The Hartree–Fock weight in nitroethylene, from energy moments

Nitroethylene, C₂H₃NO₂, is the planar all-trans zigzag CH₂–CH(NO₂), numbered 1 to 2 in that order, with N3(O4, O5) on C2. Its chain bonds lie in the yz plane at ±30° to +y, with the even atoms towards +z, and all its angles are 120°, with the zigzag continued by the NO₂ on C2. It has C1–C2 = 1.33, C2–N3 = 1.45, N3–O4 = 1.23 and C–H = 1.09 Å. Ĥ is the Coulomb Hamiltonian of 6 π electrons (32 more are frozen) in 5 orbitals: π₁² π₂² π₃² of Hartree–Fock (RHF) in cc-pVDZ, and the 2 virtual π combinations closest to the STO-3G space. Its rounded integrals define a finite-basis problem, not the continuum one. Energies are in mEh, with totals counted from E(RHF) = −281.519 Eh. The Fock levels are π₁ −714 (53% on N3), π₂ −441 (53% on O5), π₃ −435 (46% on C2), π₄ 111 (31% on N3) and π₅ 276 (40% on C2). Percentages are uncertified weights of orbitals on atoms and, below, of vectors in excitations i → a of the RHF determinant (only the largest are listed).

ψ is the lowest of 50 ¹A′ states (in Cs), with energy E₀. Bound w = |⟨Φ|ψ⟩|², for the RHF determinant Φ, from its Lanczos coefficients a_k (diagonal) and b_k, which encode its energy moments, and a sharp floor under the second level. Bounds are rounded outwards. Widths are taken from the printed bounds; other table entries, intermediate steps and diagnostics use unrounded values.

As exceptions, (V/D)², the share of the variance and the share of the slack come from the printed numbers.

The second ¹A′ level (39% π₂ → π₄), rounded down, is β = 231. A verified Cholesky factorization of Ĥ − β plus a rank-one term proves that only ψ lies below it (this step needs the whole matrix, and is not timed below). So w is Φ's whole weight below 231. These are the heaviest excitations in ψ, each with the norm V and mean energy D of its part of ĤΦ, and the first-order weight (V/D)² (all uncertified):
excitation | coupling V | energy D | (V/D)² | weight in ψ
π₂² → π₄² | 112 | 668 | 0.028 | 0.027
π₃² → π₅² | 95 | 861 | 0.012 | 0.012
π₂ π₃ → π₄ π₅ | 64 | 858 | 0.0056 | 0.0082
π₃² → π₄ π₅ | 53 | 868 | 0.0037 | 0.0081
π₂² → π₄ π₅ | 66 | 1035 | 0.0041 | 0.0067

Their V² make up 57% of the variance, b₁² = 239.16². With a₁ = 0, Cantelli's inequality gives w ≥ 231²/(231² + 239.16²) ≈ 0.482. Next, a₂ = 889.29, so the Ritz values are 444.645 ∓ √(444.645² + 239.16²) = −60.24 and 949.53. As E₀ is below the first, averaging (Ĥ − 949.53)² in Φ gives w ≤ (239.16² + 949.53²)/1009.77² ≈ 0.941 (Gauss). For the other side, the pivots of the Lanczos matrix minus β start from d₁ = −231, with d₂ = 889.29 − 231 + 239.16²/231 = 905.9. Closing the chain with a* = β + b₂²/d₂ = 231 + 345.42²/905.9 = 362.7 makes β an eigenvalue, with the levels −81.5, 231 and 1102.5 (Gauss–Radau) and the lowest eigenvector (1, −0.3406, 0.2649). No spectrum with these moments has less weight below β (Chebyshev–Markov–Stieltjes), so w ≥ 1/(1 + 0.3406² + 0.2649²) ≈ 0.843.

Repeating this for 7 steps (0.3 ms to find a_k and b_k), the lowest levels also enclose E₀ (Lehmann, Ritz). The last column uses the uncertified w = 0.90879:
k | a_k | b_k | d_k | a* | E₀ ≥ | E₀ ≤ | w ≥ | w ≤ | width/(1 − w)
1 | 0 | 239 | −231 | −17 | −247.7 | 0 | 0.482 | 1 | 5.7
2 | 889 | 345 | 906 | 363 | −81.5 | −60.2 | 0.843 | 0.941 | 1.1
3 | 1148 | 567 | 785 | 640 | −71.1 | −66.6 | 0.894 | 0.923 | 0.32
4 | 1155 | 443 | 515 | 612 | −69.55 | −68.67 | 0.9052 | 0.9128 | 0.083
5 | 1264 | 694 | 652 | 970 | −69.30 | −69.04 | 0.9074 | 0.9102 | 0.031
6 | 1754 | 598 | 784 | 687 | −69.213 | −69.154 | 0.90839 | 0.90911 | 0.0079
7 | 1464 | 543 | 778 | 610 | −69.189 | −69.176 | 0.90869 | 0.90887 | 0.0020

At k = 3, 51% of the slack is in the lower bound, whose spectrum puts 0.048 at 231. The true second level has 0.00063, and the heaviest excited levels have 0.020 at 292 (59% π₃ → π₄), 0.013 at 602 (37% π₁ → π₅) and 0.017 at 1028 (62% π₁² → π₄²), uncertified. Lowering β to 81 or −9 would leave w ≥ 0.837 or 0.588. Knowing E₀ = −69.18 would give Eckart's w ≥ 231/300.18 ≈ 0.769, and Gordon's w ≤ 1/(1 + (69.18/239.16)²) ≈ 0.923, and then [0.896, 0.913] at k = 2, [0.9062, 0.9096] at k = 3 and [0.90828, 0.90894] at k = 4.

Varying C2–N3, with new orbitals each time:
C2–N3 | b₁ | a₂ | b₂ | β | w ≥ (Cantelli) | w at k = 2 | w later | heaviest excitation
1.30 Å | 235 | 916 | 369 | 202 | 0.425 | [0.823, 0.946] | [0.9064, 0.9112] at k = 5 | 2.7% π₂² → π₄²
1.45 Å | 239 | 889 | 345 | 231 | 0.482 | [0.843, 0.941] | [0.9074, 0.9102] at k = 5 | 2.7% π₂² → π₄²
1.60 Å | 241 | 877 | 331 | 253 | 0.523 | [0.855, 0.939] | [0.9079, 0.9129] at k = 4 | 2.0% π₂ π₃ → π₄ π₅
1.70 Å | 242 | 873 | 324 | 263 | 0.542 | [0.860, 0.938] | [0.9096, 0.9135] at k = 4 | 2.5% π₃² → π₄²